Young-diagram inequalities for an SU(5) strip with three sites, one square and one pendant site per cell

For each n ∈ ℤ, the sites aₙ, bₙ and cₙ have five states (colours), P swaps two sites, and

H = Σₙ [P(aₙ, bₙ) + P(aₙ, aₙ₊₁) + P(bₙ, cₙ) + P(bₙ, bₙ₊₁)].

Bound the ground-state energy per cell, e, in exact rationals.

Bounds are rounded outwards (lower ones down, upper ones up), but values after ≈ are rounded to the nearest. The gap and percentages come from the printed bounds.

Averaged over n, let x = ⟨P(aₙ, bₙ)⟩, y = ⟨P(aₙ, aₙ₊₁)⟩, z = ⟨P(bₙ, cₙ)⟩ and u = ⟨P(bₙ, bₙ₊₁)⟩, so that e = x + y + z + u. A block here is two groups of sites, with one coupling inside each and one between them. The sum P(A) of all swaps in a group equals Σ(column − row) over the boxes of its Young diagram, which has at most five rows and is written by row lengths. The swaps across are P(A; B) = P(A ∪ B) − P(A) − P(B), and α⊗β → γ gives the diagrams of A, B and A ∪ B. A block's lowest level, averaged over its images under the lattice's symmetries, is a linear inequality on the means, and a linear program combines these.

Single bonds give x ≥ −1, y ≥ −1, z ≥ −1 and u ≥ −1, so e ≥ −1 − 1 − 1 − 1 = −4. Such blocks of three, four, five or six gain nothing in x, y, z and u alone.

Bring in the uncoupled p = ⟨P(aₙ, bₙ₊₁) + P(bₙ, aₙ₊₁)⟩/2, which must cancel in the end:
- 2P(b₁, a₂; a₁) − P(b₁, a₂) is least for [11]⊗[1] → [111], at 2(−3 + 1) − (−1) = −3, tied with [2]⊗[1] → [21], so 2x + 2y − p ≥ −3.
- P(b₁, a₂, c₂, a₃, b₃; b₂) is least for [2111]⊗[1] → [21111], at −9 + 5 = −4, so x + z + 2u + p ≥ −4.
Then e = (1/3)(2x + 2y − p) + (1/3)(x + z + 2u + p) + (1/3)y + (2/3)z + (1/3)u ≥ −1 − 4/3 − 1/3 − 2/3 − 1/3 = −11/3 ≈ −3.6667. An optimal point is x = −2/3, y = −1, z = −1, u = −1, p = −1/3.

Bring in the uncoupled q = ⟨P(aₙ, cₙ)⟩, r = ⟨P(bₙ, cₙ₊₁) + P(cₙ, bₙ₊₁)⟩/2 and t = ⟨P(aₙ, aₙ₊₂)⟩, which must cancel in the end:
- P(a₁, b₁, c₂, a₃; a₂, b₂) − P(a₂, b₂) is least for [1111]⊗[2] → [21111], at (−9 + 6 − 1) − 1 = −5, tied with [211]⊗[11] → [21111], [211]⊗[2] → [2211] and [22]⊗[2] → [222], so −x + 2y + z + u + 3p + q ≥ −5.
- P(b₁, c₁, a₂, a₃; a₁, b₂) − P(a₁, b₂) is least for [1111]⊗[2] → [21111], at (−9 + 6 − 1) − 1 = −5, tied with [211]⊗[11] → [21111], [211]⊗[2] → [2211] and [22]⊗[2] → [222], so 2x + y + u + q + r + t ≥ −5.
- 3P(a₁, c₁, b₂; b₁) − P(a₁, c₁, b₂) is least for [111]⊗[1] → [1111], at 3(−6 + 3) − (−3) = −6, tied with [21]⊗[1] → [211] and [3]⊗[1] → [31], so 3x + 3z + 3u − p − q − r ≥ −6.
- P(b₁, c₁, a₂, c₂, b₃; b₂) is least for [2111]⊗[1] → [21111], at −9 + 5 = −4, so x + z + 2u + r ≥ −4.
- 2P(a₁, c₁; b₁) − P(a₁, c₁) is least for [11]⊗[1] → [111], at 2(−3 + 1) − (−1) = −3, tied with [2]⊗[1] → [21], so 2x + 2z − q ≥ −3.
- 2P(a₁, a₃; a₂) − P(a₁, a₃) is least for [11]⊗[1] → [111], at 2(−3 + 1) − (−1) = −3, tied with [2]⊗[1] → [21], so 4y − t ≥ −3.
- 2P(c₁, b₂; b₁) − P(c₁, b₂) is least for [11]⊗[1] → [111], at 2(−3 + 1) − (−1) = −3, tied with [2]⊗[1] → [21], so 2z + 2u − r ≥ −3.
Then e = (1/17)(−x + 2y + z + u + 3p + q) + (3/17)(2x + y + u + q + r + t) + (3/17)(3x + 3z + 3u − p − q − r) + (1/17)(x + z + 2u + r) + (1/17)(2x + 2z − q) + (3/17)(4y − t) + (2/17)z + (1/17)(2z + 2u − r) ≥ −5/17 − 15/17 − 18/17 − 4/17 − 3/17 − 9/17 − 2/17 − 3/17 = −59/17 ≈ −3.4706. An optimal point is x = −12/17, y = −16/17, z = −1, u = −14/17, p = −9/17, q = −7/17, r = −11/17, t = −13/17.

All two-group blocks of up to six among seven consecutive sites (ordered a₁, b₁, c₁, a₂, …), with 15 unknowns, give e ≥ −3.4464 from 12 inequalities, a separate certificate that is not printed. The uncoupled p, q, r and t were picked with hindsight, by trying subsets of the means in this program's certificate.

From above, take products of antisymmetrized blocks. A swap is −1 inside one, and between blocks its mean is the chance of equal colours. Periods of 1, 2, 3 and 4 cells were searched.
- Single sites, repeated every two cells: give colour 1 to a₁, c₁, b₂ and colour 2 to b₁, a₂, c₂. Then x = 0, y = 0, z = 0 and u = 0, so e ≤ 0.
- Pairs, repeated every four cells: antisymmetrize b₁c₁ in colours {1, 2}, a₂a₃ in colours {1, 2}, b₂c₂ in colours {3, 4}, b₃c₃ in colours {3, 5}, a₄a₅ in colours {3, 5} and b₄c₄ in colours {1, 4}. Then x = 0, y = (2×0 − 2×1)/4 = −1/2, z = −1 and u = (2×0 + 2×1/4)/4 = 1/8, so e ≤ −11/8 = −1.375.
- Up to five sites, repeated every two cells: antisymmetrize a₁b₁c₁a₂b₂ in a singlet; give colour 1 to c₂. Then x = −1, y = (−1 + 1/5)/2 = −2/5, z = (−1 + 1/5)/2 = −2/5 and u = (−1 + 1/5)/2 = −2/5, so e ≤ −11/5 = −2.2.

Numerically, weighted clusters of 7 sites certify e ≥ −3.286 (0.1 s for the best cluster tried), and a matrix-product state of bond dimension 32 certifies e ≤ −2.573 (20 s). The gap between the rational bounds −3.4464 (from all two-group blocks) and −11/5 is 1.246, about 37% of the best upper bound's depth below the infinite-temperature energy of 0.8.

The matrix-product state has x = −0.908, y = −0.490, z = −0.813, u = −0.364, p = −0.248, q = −0.651, r = −0.017 and t = 0.153 (uncertified).